The order of the low levels of BeLi⁵⁺ at R = 0.8 bohr

Two electrons move in the continuum around fixed nuclei: Be and Li are a distance R apart, where R = 0.8. In atomic units Ĥ = h₁ + h₂ + 1/r₁₂, with h = −∇²/2 − 4/r_Be − 3/r_Li. Energies omit the nuclear repulsion, 12/0.8 = 15. The point group is C∞v, of whose rotations about the z axis only multiples of 45° are used to sort the states. Levels are numbered 1¹Σ⁺, 2¹Σ⁺, … in each sector. How much of their order can be proved?

Bounds are rounded outwards (lower ones down, upper ones up). Gaps come from the printed numbers.

The states of h below −1.17 are counted by the eigenvalues above 1 of its Birman–Schwinger kernel. Expanding that in 1300 Sturmians, with a bound on the rest, shows that eigenvalue number 31 is at most 0.957, so there are only 30: 10×σ + 6×π + 3×δ + φ. Gaussian orbitals |i⟩ approximate those, and 3×σ + 2×π more allow for correlation. Bounds on their residuals prove h ≥ Σ eᵢ|i⟩⟨i| − 1.17(1 − P), where P projects on all 37. These are the main ones used below, with their radius about the centre of charge, their mean inverse distance from each kind of centre (which shows where they sit) and their e:

orbital | √⟨r²⟩ | ⟨1/r_Be⟩ | ⟨1/r_Li⟩ | e
1σ | 0.506 | 3.65 | 1.64 | −12.089
2σ | 0.681 | 1.84 | 2.96 | −8.237
1π | 0.998 | 1.24 | 1.13 | −4.860
3σ | 1.38 | 1.12 | 0.83 | −4.072
4σ | 1.4 | 0.99 | 1.02 | −3.084
5σ | 1.7 | 0.78 | 0.93 | −3.076

Without repulsion a configuration has its bare energy, the sum of its e. A state with an electron outside P is only known to lie above −12.089 − 1.17 = −13.259, a ceiling on every bound from these orbitals. Bazley's projection restores part of the repulsion: by Cauchy–Schwarz, 1/r₁₂ is at least the operator that is (Q r₁₂ Q)⁻¹ on a set Q of configurations and 0 elsewhere, so that replacement lowers every level. Here Q holds all 1369 products, and the true Ĥ in the same space gives upper bounds (17 s). Each gap is relative to the level's distance below the one-electron ion at −12.086.

level | leading configuration (uncertified) | its bare energy | lower | upper | gap
1¹Σ⁺ | (1σ)² 97% | −12.089 − 12.089 = −24.178 | −22.189 | −22.033 | 1.6%
1³Σ⁺ | 1σ 2σ over 99% | −12.089 − 8.237 = −20.326 | −19.174 | −19.150 | 0.34%
2¹Σ⁺ | 1σ 2σ 96% | −12.089 − 8.237 = −20.326 | −18.593 | −18.427 | 2.6%
1³Π | 1σ 1π 98% | −12.089 − 4.860 = −16.949 | −15.920 | −15.890 | 0.79%
1¹Π | 1σ 1π 96% | −12.089 − 4.860 = −16.949 | −15.791 | −15.719 | 2.0%
2³Σ⁺ | 1σ 3σ 98% | −12.089 − 4.072 = −16.161 | −15.332 | −15.315 | 0.53%
3¹Σ⁺ | 1σ 3σ 93% | −12.089 − 4.072 = −16.161 | −15.236 | −15.188 | 1.5%
4¹Σ⁺ | (2σ)² 87% | −8.237 − 8.237 = −16.474 | −14.896 | −14.756 | 5.2%
3³Σ⁺ | 1σ 5σ 94% | −12.089 − 3.076 = −15.165 | −14.525 | −14.504 | 0.87%
5¹Σ⁺ | 1σ 5σ 91% | −12.089 − 3.076 = −15.165 | −14.474 | −14.423 | 2.2%
4³Σ⁺ | 1σ 4σ 92% | −12.089 − 3.084 = −15.173 | −14.363 | −14.320 | 1.9%

The same calculation puts every other level at −14.310 or above, so exactly 5·1 + 1·2 + 4·3 + 1·6 = 25 states lie lower, counting each level's spin and spatial degeneracy. The proved order is 1¹Σ⁺ < 1³Σ⁺ < 2¹Σ⁺ < 1³Π < 1¹Π < 2³Σ⁺ < 3¹Σ⁺ < 4¹Σ⁺ < 3³Σ⁺ < 5¹Σ⁺ < 4³Σ⁺. Repulsion puts 3¹Σ⁺ below 4¹Σ⁺, although 1σ 3σ starts 0.313 above (2σ)².

Separate Temple–Lehmann bounds with correlated Gaussians narrow 1¹Σ⁺ to [−22.0418905, −22.0418657], 1³Σ⁺ to [−19.1513565, −19.1513187] and 1³Π to [−15.894662, −15.894104].

Where one configuration makes up at least half of both a triplet and a singlet of the same symmetry, the best of these enclosures test Hund's rule. The means are those of the pure configuration in each spin:

configuration | levels | ⟨r₁₂⟩ | ⟨1/r₁₂⟩ | singlet − triplet | lower level
1σ 2σ | 1³Σ⁺, 2¹Σ⁺ | 0.954, 0.719 | 1.19, 1.96 | [0.5583187, 0.7243565] | triplet
1σ 1π | 1³Π, 1¹Π | 1.08, 0.980 | 1.09, 1.32 | [0.103104, 0.175662] | triplet
1σ 3σ | 2³Σ⁺, 3¹Σ⁺ | 1.34, 1.31 | 0.878, 1.06 | [0.079, 0.144] | triplet
1σ 5σ | 3³Σ⁺, 5¹Σ⁺ | 1.75, 1.74 | 0.683, 0.760 | [0.030, 0.102] | triplet